Which solvable potential comes closest to an exponential wall?

In the continuum in three dimensions, H = −∇² + V(r) (ħ = 1, mass ½), with V(r) = 25e^r. With n radial nodes, bound the levels (n = 0, ℓ = 3), (n = 2, ℓ = 1), (n = 0, ℓ = 4) and (n = 3, ℓ = 0) by pointwise comparison with solvable potentials. Errors, in brackets, are relative to the kinetic energy.

Bounds are rounded outwards (lower ones down, upper ones up). Errors and the gap come from the printed numbers.

Let U be V plus the centrifugal term. If U − W ≥ c everywhere, min–max puts each level above c plus W's level, and U − W ≤ c puts it below. Each c is proved in interval arithmetic, for rounded parameters. Only some of the forms tried are listed. On each side the last is the best, leaving aside any that barely improves on a simpler one. Errors are measured from the middle of the node count's interval.

For n = 0, ℓ = 3, U = 25e^r + 12/r², and a validated node count gives 86.2438 < E < 86.2439, with a kinetic energy near 26.6.
- The pseudoharmonic form, W = s(s − 1)/r² + b²r², has the level b(4n + 2s + 1). With s = 3.91 and b = 5.77: W = 11.3781/r² + 33.2929r² and U − W ≥ 35.2842, tightest at r ≈ 0.97. Adding 5.77·8.82 ≈ 50.8914 gives E ≥ 86.175 (0.26%).
- The trigonometric Rosen–Morse form, W = s(s − 1)α²/sin²(αr) − bα cot(αr), has the level −b²/(2n + 2s)² + α²(n + s)² inside a wall at π/α. With α = 1.4, s = 5 and b = 31: W = 39.2/sin²(1.4r) − 43.4 cot(1.4r) and U − W ≤ 47.14, tightest at r ≈ 0.65 and 1.1. Adding 7² − (31/10)² ≈ 39.390 gives E ≤ 86.53 (1.1%).
The gap is 1.3%. This is how far the two best curves lie from U:
r | 0.46 | 0.64 | 0.84 | 1.1 | 1.3
probability inside r | 2% | 15% | 50% | 89% | 98%
pseudoharmonic, below | 0.212 | 0.009 | 0.015 | 0.050 | 0.551
trigonometric Rosen–Morse, above | 1.765 | 0.001 | 0.146 | 0.019 | 1.091

For n = 2, ℓ = 1, U = 25e^r + 2/r², and a validated node count gives 109.321 < E < 109.322, with a kinetic energy near 39.0.
- Oscillator, with s = 2 and b = 6.21: W = 2/r² + 38.5641r² and U − W ≥ 25, tightest at r ≈ 0 and 1.6. Adding 6.21·13 ≈ 80.73 gives E ≥ 105.7 (9.3%).
- Pseudoharmonic, with s = 1.93 and b = 5.91: W = 1.7949/r² + 34.9281r² and U − W ≥ 32.812, tightest at r ≈ 0.33 and 1.3. Adding 5.91·12.86 ≈ 76.003 gives E ≥ 108.81 (1.3%).
- Trigonometric Rosen–Morse, with α = 1.6, s = 2.77 and b = 20: W = 12.551424/sin²(1.6r) − 32 cot(1.6r) and U − W ≤ 58.72, tightest at r ≈ 0.31 and 1.3. Adding 7.632² − (20/9.54)² ≈ 53.85 gives E ≤ 112.6 (8.4%).

For n = 0, ℓ = 4, U = 25e^r + 20/r², and a validated node count gives 98.0584 < E < 98.0585, with a kinetic energy near 32.4.
- Pseudoharmonic, with s = 4.94 and b = 5.79: W = 19.4636/r² + 33.5241r² and U − W ≥ 34.9635, tightest at r ≈ 0.55 and 1.0. Adding 5.79·10.88 ≈ 62.9952 gives E ≥ 97.958 (0.31%).
- Trigonometric Rosen–Morse, with α = 1.3, s = 6.05 and b = 37.1: W = 51.633725/sin²(1.3r) − 48.23 cot(1.3r) and U − W ≤ 45.822, tightest at r ≈ 0.72 and 1.1. Adding 7.865² − (37.1/12.1)² ≈ 52.457 gives E ≤ 98.28 (0.68%).

For n = 3, ℓ = 0, U = 25e^r, and a validated node count gives 121.19 < E < 121.20, with a kinetic energy near 45.5.
- Oscillator, with s = 1 and b = 6.21: W = 38.5641r² and U − W ≥ 25, tightest at r ≈ 0 and 1.6. Adding 6.21·15 ≈ 93.15 gives E ≥ 118.1 (6.8%).
- Pseudoharmonic, with s = 0.96 and b = 6.04: W = −0.0384/r² + 36.4816r² and U − W ≥ 29.88, tightest at r ≈ 0.16 and 1.4. Adding 6.04·14.92 ≈ 90.117 gives E ≥ 119.9 (2.8%).
- Trigonometric Rosen–Morse, with α = 1.6, s = 2.03 and b = 18.9: W = 5.352704/sin²(1.6r) − 30.24 cot(1.6r) and U − W ≤ 68.77, tightest at r ≈ 0.23 and 1.4. Adding 8.048² − (18.9/10.06)² ≈ 61.24 gives E ≤ 130.1 (20%).

By these comparisons, the step from (n = 0, ℓ = 4) up to (n = 2, ℓ = 1) is between 10.5 and 14.7, which proves their order.